Bounds from closed walks for the Hubbard model on the honeycomb bilayer at n = 1

Spin-½ electrons move on an infinite two-dimensional lattice with sites A, B, C and D in each cell. Each cell's bonds, with the far end's cell offset in brackets, are of two types:
  α: A–B, C–D, B–A(1,0), D–C(1,0), B–A(0,1), D–C(0,1), with t = 1
  β (between the layers): A–C, B–D, with t = 1.5
Each site has four bonds.

  H = −Σ_bonds t T_ij + Σ_sites U d_i,

with T_ij = Σ_σ (c†_iσ c_jσ + h.c.), n_i = n_i↑ + n_i↓ and d_i = n_i↑ n_i↓. Here U = 16. There is n = 1 electron per site, and e is the ground-state energy per site. What do closed walks prove about e and ⟨d⟩?

Bounds are rounded outwards (lower ones down, upper ones up). Gaps come from the printed bounds, as does the percentage after “at least”, which is rounded down.

The Langer–Mattis bound. The lattice is bipartite, with A and D on one side and B and C on the other, so averaging over particle–hole conjugation makes every ⟨n_iσ⟩ = ½. Then b_iσ = (2n_i,−σ − 1)c_iσ has {b, b†} = 1 and ⟨{c, b†}⟩ = 0, so c and b obey Pauli's principle as two orbitals would. Since d = (c†b + b†c)/4 + n_σ/2, H is quadratic in them apart from U/4 per site, and a level ε of the hopping matrix gives the block [[ε, 2], [2, 0]] for each spin. Filling the negative levels gives
  e ≥ 4 − avg √(ε² + 16),
where avg is the mean over that matrix's spectrum. The Fermi sea in a staggered magnetic field ±Δ has ⟨d_i⟩ = ¼ − m_i², m_i being its staggered shift of ⟨n_i↑⟩. With |U|m² ≥ 2Δm − Δ²/|U|,
  e ≤ 4 + Δ²/16 − avg √(ε² + Δ²).

At wave vector k the levels solve ε⁴ − (10.5 + 4 cos k₁ + 4 cos k₂ + 4 cos(k₁ − k₂))ε² + 6.5625 + 7 cos k₁ + 7 cos k₂ + 2 cos 2k₁ + 4 cos(k₁ + k₂) + 7 cos(k₁ − k₂) + 2 cos 2k₂ + 4 cos(2k₁ − k₂) + 4 cos(k₁ − 2k₂) + 2 cos(2k₁ − 2k₂) = 0. Let w count the walks of j steps to each site, weighted by the product of their t. Then Σw², averaged over the start, is M_2j = avg ε^2j.
  From A (and likewise B, C and D), by j:
    1: 1.5 on C; 1 on B(−1,0), B(0,−1), B. Σw² = 5.25.
    2: 5.25 on A; 3 on D(−1,0), D(0,−1), D; 1 on A(−1,0), A(−1,1), A(0,−1), A(0,1), A(1,−1), A(1,0). Σw² = 60.5625.
    3: 16.875 on C; 11.75 on B(−1,0), B(0,−1), B; 4.5 on C(−1,0), C(−1,1), C(0,−1), C(0,1), C(1,−1), C(1,0); 2 on B(−1,−1), B(−1,1), B(1,−1); 1 on B(−2,0), B(−2,1), B(0,−2), B(0,1), B(1,−2), B(1,0). Σw² ≈ 838.45.
    4: 60.5625 on A; 43.5 on 3 sites; 21.5 on 6 sites; 12 on 3 sites; 6 on 6 sites; 2 on 6 sites; 1 on 6 sites. Σw² ≈ 12796.
Carried on to j = 6, this gives M_2 = 5.25, M_4 = 60.5625, M_6 ≈ 838.45, M_8 ≈ 12796, M_10 ≈ 207620 and M_12 ≈ 3508100. Numbers marked ≈ are rounded from exact fractions, which the later steps use.

In x = ε², the square root has negative even derivatives and positive odd ones. So Gauss's quadrature overestimates its mean, and Radau's, with an extra node at x = 0, underestimates it.
  One Gauss node, at M_2: e ≥ 4 − √(5.25 + 16) ≥ −0.6098.
  One Radau node, at M_4/M_2 = 323/28 with weight M_2²/M_4 = 147/323, and Δ = 7.7: 4 + 3.705625 − (176/323) × 7.7 − (147/323)√(323/28 + 59.29) gives e ≤ −0.3201.
More nodes are zeros of the orthogonal polynomials P_(j+1) = εP_j − a_j P_(j−1), with a_j = 5.25, 44/7, 1305/308, 94304/14355, ≈4.2677, ≈4.9641. An equation with ≈ has rounded coefficients, and the nodes solve the exact one. Each sum is of weight × square root, and its bound is certified from unrounded values.
  Gauss, to M_6: 176x² − 2776x + 3915 = 0 at 1.56573 and 14.20700; 0.70855 × 4.19115 + 0.29145 × 5.49609 ≈ 4.57147, so e ≥ −0.5715.
  Radau, to M_8, Δ = 7.7: x² − 22.342x + 98.027 ≈ 0 at 5.99752 and 16.34462; 0.42125 × 7.70000 + 0.40683 × 8.08007 + 0.17192 × 8.69682 ≈ 8.02600, so e ≤ −0.3203.
  Gauss, to M_10: x³ − 26.61x² + 165.34x − 94.932 ≈ 0 at 0.63813, 8.52882 and 17.44291; 0.55036 × 4.07899 + 0.33029 × 4.95266 + 0.11935 × 5.78298 ≈ 4.57093, so e ≥ −0.5710.
  Radau, to M_12, Δ = 7.7: x³ − 31.574x² + 276.25x − 581.55 ≈ 0 at 3.08914, 10.42263 and 18.06216; 0.35248 × 7.70000 + 0.29977 × 7.89805 + 0.25618 × 8.34941 + 0.09157 × 8.79501 ≈ 8.02601, so e ≤ −0.3203.
Walks of 16, 24 or 32 steps give −0.5710 ≤ e ≤ −0.3203, in <0.1 s. By Radau's rule the lower formula is at most −0.5709.

Anderson's bound instead spreads one cell of H − μN over equivalent terms of an operator h on the sites A00 B00 C00 D00 A01 A10, numbered from 1, and takes its lowest level over all particle numbers. Sites are named by position, so B10 is site B of cell (1,0). The best weights, at μ = 7.7, round to
  h = −2.16 T_12 − 3.41(T_25 + T_26)/2 − 0.43 T_34 − 0.38 T_13 − 2.62 T_24 + 5.12 d_1 + 48.84 d_2 + 1.08 d_3 + 7.12 d_4 + 1.84(d_5 + d_6)/2 − 2.36 n_1 − 24.22 n_2 − 0.34 n_3 − 3.36 n_4 − 0.52(n_5 + n_6)/2.
With 0, 1, 2, … electrons the lowest levels are about 0.00, −24.98, −29.44, −31.72, −32.29, −32.68, −32.856, −32.28, −31.49, −30.52, −27.84, −22.98, 2.40. The proved minimum gives e ≥ [−32.8565 + 7.7 × 4]/4 ≥ −0.5142.
Below, U varies, and the best bounds' gap is relative to |upper bound|.
U | Langer–Mattis | cluster | upper bound | gap
4 | −1.2292 | −1.4623 | −0.9916 | 24%
8 | −0.9064 | −0.9767 | −0.6004 | 51%
16 | −0.5710 | −0.5142 | −0.3203 | 61%
32 | −0.3148 | −0.2419 | −0.1630 | 48%
64 | −0.1623 | −0.1146 | −0.0819 | 40%
The cluster is better at U = 16, 32 and 64. At large U the two formulas tend to −10.5/|U| and −5.25/|U|.

At U = 16, a matrix-product state of bond dimension 120 on independent strips improves the upper bound to −0.3636, so at least 17% of the gap between the two 32-step bounds lies on the upper side. Thus −0.5142 ≤ e ≤ −0.3636. The lower bound comes from the cluster, as worked above. Since e is concave in U with slope ⟨d⟩, the chord to U = 32 gives ⟨d⟩ ≥ (−0.2419 + 0.3636)/16 ≥ 0.007, and that to U = 8 gives ⟨d⟩ ≤ (−0.3636 + 0.9064)/8 ≤ 0.068. Uncertified, the lower formula's slope is 0.028, and the best trial state has 0.020.